Moment hierarchy for the mixed-spin (1/2, 1) Heisenberg model on the two-sublattice body-centred cubic lattice

Spins 1/2 (A sites) and 1 (B sites) sit on the infinite body-centred cubic lattice. Its 3D cell has two sites (A, B), and B(−1,0,0) is B shifted by (−1,0,0) cells. Each cell's eight bonds are equivalent, with J = 1: A–B, A–B(−1,0,0), A–B(0,−1,0), A–B(0,0,−1), A–B(−1,−1,0), A–B(−1,0,−1), A–B(0,−1,−1), A–B(−1,−1,−1).
H = Σ J Sᵢ·Sⱼ counts each bond once, with ħ = 1. Bound the ground-state energy per site, e.

Bounds and proved ranges are rounded outwards (lower ends down, upper ends up). Gaps and percentages come from the printed numbers.

Let c be the mean of ⟨S·S⟩ over the bonds. Then e = 4c. Squares give a first bound. Their four-spin terms cancel by S×S = iS, and an unbonded pair is given its extreme S·S.
Let S be A's spin, and L the sum over B, B(−1,0,0), B(0,−1,0), B(0,0,−1), B(−1,−1,0), B(−1,0,−1), B(0,−1,−1), B(−1,−1,−1). For U = −9S − 0.5 L + iS×L and V = 4.5 + S·L,
  0 ≤ U†·U + V² = 81 + 34S·L + L².
On average S·L = 8c and L² ≤ 72, so 272c ≥ −153.
Multiplying by 1/68 gives e ≥ −2.2500.

Any state bounds e from above. These repeat a unit along the given cell vectors, perhaps with commuting or disjoint gates on top, so that interval arithmetic can evaluate them on the infinite lattice.
optimized unit | repeated by | e ≤
two unentangled spins | (1,0,0) (0,1,0) (0,0,1) | −2 + 10⁻⁶
two spins with 8 commuting gates exp(−iθSᶻSᶻ), one a bond, in local axes | (1,0,0) (0,1,0) (0,0,1) | −2.1734
one 12-site cluster | (1,2,−1) (1,0,1) (1,−1,−1) | −2.0845
one 12-site cluster joined by four 3-site gates | (1,2,−1) (1,0,1) (1,−1,−1) | −2.1174

The matrix ⟨P†Q⟩ over any list of operators is positive semidefinite in every state. A ground state averaged over symmetries keeps its energy, so entries can be equated under translations and 48 point operations, and many vanish or coincide by spin symmetries and time reversal. Optimizing over the remaining entries, or moments, is a semidefinite program, whose dual certificate is verified in interval arithmetic. Lists are centred on A and B, with 1 included, and reach is the sum of an operator's sites' distances from the centre, in bonds. For example, with A, B, B(−1,0,0) as sites 0 to 2, the matrix's real part, summed over components, includes
P \ Q | S₀ | S₁ | S₂ | iS₀×S₁ | iS₀×S₂
S₀ | 3/4 | c | c | −c | −c
S₁ | c | 2 | ⟨S₁·S₂⟩ | c | 0
S₂ | c | ⟨S₁·S₂⟩ | 2 | 0 | c
iS₀×S₁ | −c | c | 0 | 1 − (1/2)c | (1/2)⟨S₁·S₂⟩
iS₀×S₂ | −c | 0 | c | (1/2)⟨S₁·S₂⟩ | 1 − (1/2)c

rung | operators added (how many at each centre) | moments | e ≥ | relative gap to −2.1734 | seconds
1 | Sᵢ to reach 1 (9+9) | 7 | −4.8990 | 125% | <0.1
2 | Sᵢ to reach 2 (35+35) | 22 | −4.8990 | 125% | <0.1
3 | Sᵢ·Sⱼ on bonds to reach 3 (64+64) | 74 | −2.9562 | 36% | <0.1
4 | Sᵢ×Sⱼ on bonds to reach 3 (64+64) | 169 | −2.3452 | 7.9% | 0.2
5 | rank-2 SᵢSⱼ on bonds to reach 3 (64+64) | 169 | −2.3434 | 7.8% | 0.3
6 | products of spins two steps apart to reach 2 (162+162) | 544 | −2.2141 | 1.9% | 1
7 | three-spin products to reach 2 (112+112) | 560 | −2.2124 | 1.8% | 2
8 | Sᵢ to reach 3 (91+91); Sᵢ·Sⱼ on bonds to reach 5 (216+216); rank-2 SᵢSⱼ on bonds to reach 5 (216+216); three-spin products to reach 3 (336+336) | 2240 | −2.2061 | 1.5% | 20
Rank 2 is the symmetric traceless part of the tensor product, and pairs two steps apart get all three products. Three-spin products live on connected triples, as Sᵢ(Sⱼ·Sₖ) and Sᵢ·(Sⱼ×Sₖ). The levels of an eight-arm star require 8c ≥ −4.5, but rungs 1, 2, 3, 4 and 5 have −9.798, −9.798, −5.912, −4.690 and −4.687. Rung 6 has −4.428.

Starting from rung 7's −2.2124, each group of operators is either dropped or extended by one shell, and the extensions' gains were used to choose rung 8:
operators | e ≥ if dropped | next reach (how many) | moments | e ≥ if extended
Sᵢ | −2.2458 | 3 (91+91) | 690 | −2.2084
Sᵢ·Sⱼ on bonds | −2.2160 | 5 (216+216) | 867 | −2.2123
Sᵢ×Sⱼ on bonds | −2.2437 | 5 (216+216) | 1162 | −2.2085
rank-2 SᵢSⱼ on bonds | −2.2124 | 5 (216+216) | 1469 | −2.2124
products of spins two steps apart | −2.2391 | not run | – | –
three-spin products | −2.2141 | 3 (336+336) | 925 | −2.2070
Dropping Sᵢ costs most, 0.0334 or 86% of that rung's gap. Of the extensions that were run, that of three-spin products gains most, 0.0054 or 14% of that rung's gap. Adding Sᵢ·Sⱼ on bonds gained 1.9428 at first, but only 0.0036 of that is lost by dropping them now.

Rung 8 raises the −2.2500 worked out above to −2.2061, with a separate certificate that isn't printed. So −2.2061 ≤ e ≤ −2.1734, which is 0.1734 to 0.2061 below the unentangled state's −2. Quantum Monte Carlo on 1024 sites at temperature 1/20 gives an uncertified −2.1928 ± 0.0005, 41% of the way from the lower bound to the upper. Minimizing and maximizing a mean under rung 7 and e ≤ −2.1734 bounds it too.
symmetry-averaged mean | rung 8, uncertified | proved range
S·S on A–A(1,0,0) (2 steps) | 0.234 | 0.200 to 0.248
S·S on A–A(1,1,0) (2 steps) | 0.226 | 0.187 to 0.246
S·S on A–B(1,0,0) (3 steps) | −0.461 | −0.517 to −0.381
S·S on A–B(1,1,0) (3 steps) | −0.459 | −0.529 to −0.356
S·S on A–A(2,0,0) (4 steps) | 0.231 | ≥ 0.048